The quadrupole moment Θ_xx of cis-HCNH from energy bounds alone

HCNH is a chain H–C–N–H′ with dihedral angle τ (0° is cis), with z pointing from C to N and H in the yz plane on the +y side. It has C–H = 1.11 Å, C–N = 1.22 Å, N–H′ = 1.03 Å, ∠HCN = 134°, ∠H′NC = 122° and τ = 0°. Ĥ is the Coulomb Hamiltonian of 7 electrons (8 more are frozen) in 8 orbitals: 5a′² 6a′² 1a″² 7a′¹ of Hartree–Fock (ROHF) in cc-pVDZ, and the 4 virtual combinations closest to the STO-3G space. Its rounded integrals define a finite-basis problem, not the continuum one. Energies are in mEh, with totals counted from E(ROHF) = −93.398 Eh. The spin-averaged Fock levels are 5a′ −694 (37% on C), 6a′ −491 (80% on N), 1a″ −467 (60% on N), 7a′ −119 (79% on C), 2a″ 283 (60% on C), 8a′ 528 (32% on H′), 9a′ 660 (29% on C) and 10a′ 1014 (53% on C). Percentages are uncertified weights of orbitals on atoms and, below, of vectors in excitations i → a of the ROHF determinant (only the largest are listed).

ψ is the lowest of 1204 ²A′ states (in Cs), and A is the quadrupole moment Θ_xx, ½Σq(3x² − r²) over all charges q, about the centre of nuclear charge (in ea₀²). Operators are projected on these states. Enclose ⟨A⟩ in ψ from the concavity of the lowest energy of Ĥ + λA, using a sharp floor under the second level and these trial states, found anew at each λ in fixed orbitals: configuration interaction truncated by excitation rank. Bounds are rounded outwards. Widths are taken from the printed bounds; other table entries, intermediate steps and diagnostics use unrounded values.

As exceptions, the worked example's bounds on ⟨A⟩, its δ, each λ* and ratios quoted in the text come from the printed numbers. The Ritz bound U is rounded up, and Temple's L down.

Shell by shell, ROHF gives −8.989 (nuclei and frozen electrons) + 2×2.154 (5a′) + 2×1.548 (6a′) − 2×0.798 (1a″) + 2.279 (7a′) ≈ −0.90. A's spectrum lies between A₋ = −8.5 and A₊ = 12.7. With ψ as a trial state, the lowest ²A′ level of Ĥ + λ(A + 0.9) obeys E₀(λ) ≤ E₀(0) + λ(⟨A⟩ + 0.9). So ⟨A⟩ is enclosed by a Ritz bound U ≥ E₀(0) and Temple's L = E − σ²/(β − E) ≤ E₀(±λ), where E and σ are a trial state's mean energy and spread. β is the second level (at λ = 0, 82% 6a′ → 7a′) rounded down, and is proved by an untimed Cholesky factorization after lifting the lowest state. λ is in mEh per ea₀².

CISDT (504 functions) has U = −68.6. At λ = 50, L = −80.30 − 67.706²/(169 + 80.30) ≈ −98.7, so ⟨A⟩ ≥ −0.9 + (−98.7 + 68.6)/50 ≈ −1.6. At λ = −50, L = −88.67 − 69.360²/(85 + 88.67) ≈ −116.4, so ⟨A⟩ ≤ −0.9 + (−68.6 + 116.4)/50 ≈ 0.1.
λ | E | σ | β | L | ⟨A⟩
−200 | −737.9 | 130 | −520 | −815.1 | ≤ 2.9
−100 | −144.2 | 69.2 | −16 | −181.6 | ≤ 0.3
−50 | −88.7 | 69.4 | 85 | −116.4 | ≤ 0.1
−20 | −72.6 | 70.0 | 126 | −97.3 | ≤ 0.6
−10 | −69.9 | 70.0 | 137 | −93.7 | ≤ 1.7
0 | −68.6 | 69.9 | 146 | −91.4 | –
10 | −68.5 | 69.6 | 154 | −90.4 | ≥ −3.1
20 | −69.7 | 69.3 | 160 | −90.7 | ≥ −2.1
50 | −80.3 | 67.7 | 169 | −98.7 | ≥ −1.6
100 | −119.3 | 64.9 | 107 | −137.9 | ≥ −1.6
200 | −344.7 | 136 | −263 | −572.0 | ≥ −3.5

Summed over excited states, the uncertified curvature −E₀″(0) is χ = 2×0.968²/896 (17% 5a′ → 8a′) + 2×0.720²/908 (17% 5a′ 1a″ → 7a′ 2a″) + 2×0.914²/934 (43% 5a′ → 9a′) + 2×1.30²/948 (36% 5a′ → 9a′) + … ≈ 0.0127. If the uncertainty δ = U − L(0) = 22.8 and χ stayed constant, ±λ would give a width of 2δ/λ + χλ, which is least, 1.5, at λ* = √(45.6/0.0127) ≈ 60. Of the actual 1.7, rounding aside, about 55% comes from the errors of L, 41% from curvature and the rest from the error of U. Upper bounds E cannot replace L: doing so at λ = ±0.2 would claim [−0.8319, −0.8293], and miss the true −0.8278.

For each trial space, trying round λ in a range set by λ*, the excitation gap and A's spread, and with the width in units of 0.0747, the distance from ROHF's −0.9025 to the uncertified true −0.8278:
trial | dimension | ms each | δ | λ* | best λ tried | lower | upper | width
ROHF | 1 | <0.1 | 760 | 350 | ±50 | A₋ | A₊ | 280
CIS | 20 | 0.2 | 740 | 340 | ±100 | −8 | A₊ | 280
CISD | 148 | 0.6 | 41 | 80 | ±50 | −1.9 | 1.2 | 41
CISDT | 504 | 8 | 23 | 60 | ±50 | −1.6 | 0.1 | 23
CISDTQ | 936 | 52 | 1.0 | 13 | ±10 | −0.99 | −0.64 | 4.7
CISDTQ5 | 1154 | 120 | 0.082 | 3.6 | ±5 | −0.876 | −0.778 | 1.3
CISDTQ56 | 1201 | 120 | 7.5×10⁻⁵ | 0.11 | ±0.1 | −0.8292 | −0.8263 | 0.039

From CISDT to CISDTQ56, δ shrinks 310000-fold and the width 590-fold. The ROHF value, −0.90253, is first excluded by CISDTQ5, and CISDTQ56 proves that correlation in this space raises ⟨A⟩ by 0.0733 to 0.0763 ea₀². ⟨A⟩ is negative, as CISDTQ is the first to prove. Of the uncertified shift, 0.0747, changes of occupation (chiefly 5a′ −0.016, 6a′ −0.026, 1a″ −0.064, 7a′ +0.014 and 2a″ +0.065) supply 0.0777. The other −0.0030 is off-diagonal, A_pq times the density matrix, with its largest terms from 7a′–9a′ (2×0.752×0.0216 ≈ 0.032), 5a′–8a′ (2×1.48×(−0.00774) ≈ −0.023) and 6a′–7a′ (2×0.161×(−0.0623) ≈ −0.020).

Varying C–N, with new orbitals but λ kept near its best value above, CISDTQ56 gives:
C–N | ROHF value | β − U | δ | λ | lower | upper
1.10 Å | −0.52 | 257 | 2.2×10⁻⁵ | ±0.05 | −0.4517 | −0.4501
1.22 Å | −0.903 | 216 | 7.5×10⁻⁵ | ±0.1 | −0.8292 | −0.8263
1.40 Å | −1.425 | 171 | 0.00032 | ±0.2 | −1.3298 | −1.3237
1.60 Å | −1.931 | 137 | 0.0019 | ±0.5 | −1.796 | −1.779
2.00 Å | −1.938 | 76 | 0.014 | ±0.5 | −1.932 | −1.863

So ⟨A⟩ falls at each step from 1.10 Å to 2.00 Å.